Magnetization curves of an Ising model on the trellis lattice, with J₁, J₂, J₂′ and J₄

The infinite trellis lattice has sites (0,0), (0,1), repeated with periods (2,0) and (1,2), with metric R² = x² + 3y². Each site has a spin σ = ±1, and H = Σ J σᵢσⱼ, counting each pair once, with couplings labelled by symmetry class.

class | R² | example | pairs per site
1 | 3 | (0,0) to (0,1) | 1/2
2 | 4 | (1,−1) to (0,0) | 1
2′ | 4 | (0,0) to (2,0) | 1
4 | 12 | (3,−1) to (0,0) | 1

Bound the least energy per site E₀ at each magnetization M from 0 to 1, for (J₁, J₂, J₂′, J₄) = (20, −10, 18, 13), (10, 8, 2, −1), (20, 19, 16, 11), (5, 5, 5, 1) and (−5, 1, 3, 2).

With spatial averages M = ⟨σ⟩ and C = ⟨σᵢσⱼ⟩, the energy per site is E = (1/2)J₁C₁ + J₂C₂ + J₂′C₂′ + J₄C₄. An inequality that holds in every state of a small cluster can be averaged over all the cluster's symmetry images. That makes it a linear constraint on these moments in any configuration, periodic or not. Below, a, b, c, … are the values on a cluster's sites, in order, and brackets give the classes of their pairs. Coexisting domains of two structures attain the chord between their points (M, E). Kanamori's method proves a chord to be E₀ by writing E minus the chord as a sum of nonnegative terms.

For (20, −10, 18, 13), E = 10C₁ − 10C₂ + 18C₂′ + 13C₄. A search of periodic cells suggests these structures, with moments (M, C₁, C₂, C₂′, C₄):
I: σ = −1 only where 2x + 3y ≡ 0, 1, 2 mod 6 (6-site cell); (0, −1, 1/3, −1/3, −1); E = −97/3
II: σ = −1 only where 4x + y ≡ 0, 3, 4, 9 mod 10 (10-site cell); (1/5, −3/5, 1/5, −3/5, −3/5); E = −133/5
III: σ = +1 everywhere; (1, 1, 1, 1, 1); E = 31

On the pair a (3,−1), b (0,0) [in class 4], L₁ = ⟨(1−a)(1−b)⟩ = 1 − 2M + C₄ ≥ 0.
On (0,0), (0,1) [in class 1], L₂ = ⟨(1−a)(1−b)⟩ = 1 − 2M + C₁ ≥ 0.
On the equilateral triangle a (1,−1), b (0,0), c (2,0) [ab, ac in class 2; bc in 2′], ⟨(b+c−a)²⟩ = 3 − 4C₂ + 2C₂′ ≥ 1, as the sum is odd, so L₃ = 1 − 2C₂ + C₂′ ≥ 0.
On (1,−1), (−2,0), (0,0) [ac in 2; bc in 2′; ab in 4], (a+b+c)² ≥ 1 gives L₄ = 1 + C₂ + C₂′ + C₄ ≥ 0.
Chord I–II is exact, as E − ((86/3)M − 97/3) = (13/3)L₁ + 10L₂ + (28/3)L₃ + (26/3)L₄ ≥ 0.
On (0,0), (2,0) [in class 2′], L₅ = ⟨(1−a)(1−b)⟩ = 1 − 2M + C₂′ ≥ 0.
Chord II–III is exact, as E − (72M − 41) = 13L₁ + 10L₂ + 5L₃ + 13L₅ ≥ 0.

So in a field, with energy E − hM, M = 0 for 0 < h < 86/3, M = 1/5 for 86/3 < h < 72 and M = 1 for h > 72. A linear program at fixed M also bounds E₀, starting from the range that the one-site moment leaves each term alone (Fréchet's inequalities). The table gives its bound at the M of I and II as larger clusters are admitted, and the worst gap there, relative to the 97/3 by which I beats a random arrangement with the same M, which has E = 0.

M | 0 | 1/5 | gap
each term alone (Fréchet) | −51 | −173/5 | 58%
plus L on ≤ 3 sites | −97/3 | −133/5 | 0

For (10, 8, 2, −1), E = 5C₁ + 8C₂ + 2C₂′ − C₄. The candidates are:
IV: σ = −1 only where y ≡ 0 mod 2 (2-site cell); (0, −1, −1, 1, −1); E = −10
V: σ = −1 only where 2x − y ≡ 0, 1 mod 6 (6-site cell); (1/3, −1/3, −1/3, −1/3, 1); E = −6
III: M = 1, E = 14

On (1,−1), (0,0) [in class 2], L₆ = ⟨(1−a)(1−b)⟩ = 1 − 2M + C₂ ≥ 0.
On the sites of L₄, (a−b+c)² ≥ 1 gives L₇ = 1 + C₂ − C₂′ − C₄ ≥ 0.
On the sites of L₃, (a+b+c)² ≥ 1 gives L₈ = 1 + 2C₂ + C₂′ ≥ 0.
Chord IV–V is exact, as E − (12M − 10) = 5L₂ + L₆ + L₇ + 3L₈ ≥ 0.
Chord V–III is exact, as E − (30M − 16) = 5L₂ + 2L₅ + 8L₆ + (1 − C₄) ≥ 0.
So M = 0 for 0 < h < 12, M = 1/3 for 12 < h < 30 and M = 1 for h > 30. At M = 0 the linear program's bound, with Fréchet's inequalities always kept, drops from −10 to −12 without L₇ and −16 without L₈. No other single L matters there.

For (20, 19, 16, 11), E = 10C₁ + 19C₂ + 16C₂′ + 11C₄. The candidates are:
VI: σ = −1 only where 2x − y ≡ 0, 3 mod 8 (4-site cell); (0, −1, 0, −1, 0); E = −26
II: M = 1/5, E = −92/5
VII: σ = −1 only where 2x − y ≡ 3 mod 8 (4-site cell); (1/2, 0, 0, 0, 0); E = 0
III: M = 1, E = 56

On the rhombus a (−1,−1), b (1,−1), c (0,0), d (2,0) [ac, bc, bd in 2; ab, cd in 2′; ad in 4], ⟨(a+b+c+d−1)²⟩ = 5 − 8M + 6C₂ + 4C₂′ + 2C₄ ≥ 1, so L₉ = 2 − 4M + 3C₂ + 2C₂′ + C₄ ≥ 0.
Chord VI–II is exact, as E − (38M − 26) = 10L₂ + (1/2)L₃ + (13/2)L₄ + (9/2)L₉ ≥ 0.
Chord II–VII is exact, as E − ((184/3)M − 92/3) = (14/3)L₁ + 10L₂ + (10/3)L₅ + (19/3)L₉ ≥ 0.
Chord VII–III is exact, as E − (112M − 56) = 11L₁ + 10L₂ + 16L₅ + 19L₆ ≥ 0.
So M = 0 for 0 < h < 38, M = 1/5 for 38 < h < 184/3, M = 1/2 for 184/3 < h < 112 and M = 1 for h > 112. At M = 0 the linear program's bound drops from −26 to −208/7 without L₄. No other single L matters there.

For (5, 5, 5, 1), E = (5/2)C₁ + 5C₂ + 5C₂′ + C₄. The candidates are:
VI: M = 0, E = −15/2
V: M = 1/3, E = −19/6
VII: M = 1/2, E = 0
III: M = 1, E = 27/2

Chord VI–V is exact, as E − (13M − 15/2) = (5/2)L₂ + 2L₅ + L₈ + L₉ ≥ 0.
Chord V–VII is exact, as E − (19M − 19/2) = (5/2)L₂ + 3L₅ + 2L₆ + L₉ ≥ 0.
Chord VII–III is exact, as E − (27M − 27/2) = L₁ + (5/2)L₂ + 5L₅ + 5L₆ ≥ 0.
So M = 0 for 0 < h < 13, M = 1/3 for 13 < h < 19, M = 1/2 for 19 < h < 27 and M = 1 for h > 27. At M = 0 the linear program's bound drops from −15/2 to −49/6 without L₈. No other single L matters there.

For (−5, 1, 3, 2), E = −(5/2)C₁ + C₂ + 3C₂′ + 2C₄. The candidates are:
VIII: σ = −1 only where 2x − y ≡ 0, 7 mod 8 (4-site cell); (0, 1, 0, −1, 0); E = −11/2
IX: σ = −1 only where x ≡ 0, 1 mod 5 (10-site cell); (1/5, 1, 1/5, −3/5, −3/5); E = −53/10
X: σ = −1 only at (0,0), (0,1), with periods (4,0), (2,4) (8-site cell); (1/2, 1, 0, 0, 0); E = −5/2
III: M = 1, E = 7/2

Chord VIII–IX is exact, as E − (M − 11/2) = (3/4)L₃ + (7/4)L₄ + (1/4)L₉ + (5/2)(1 − C₁) ≥ 0.
Chord IX–X is exact, as E − ((28/3)M − 43/6) = (5/3)L₁ + (7/3)L₅ + (1/3)L₉ + (5/2)(1 − C₁) ≥ 0.
Chord X–III is exact, as E − (12M − 17/2) = 2L₁ + 3L₅ + L₆ + (5/2)(1 − C₁) ≥ 0.
So M = 0 for 0 < h < 1, M = 1/5 for 1 < h < 28/3, M = 1/2 for 28/3 < h < 12 and M = 1 for h > 12. At M = 0 the linear program's bound drops from −11/2 to −13/2 without L₃ and −13/2 without L₄. No other single L matters there.

The searches whose results were kept took under 0.01 s, with candidate clusters and inequalities already listed.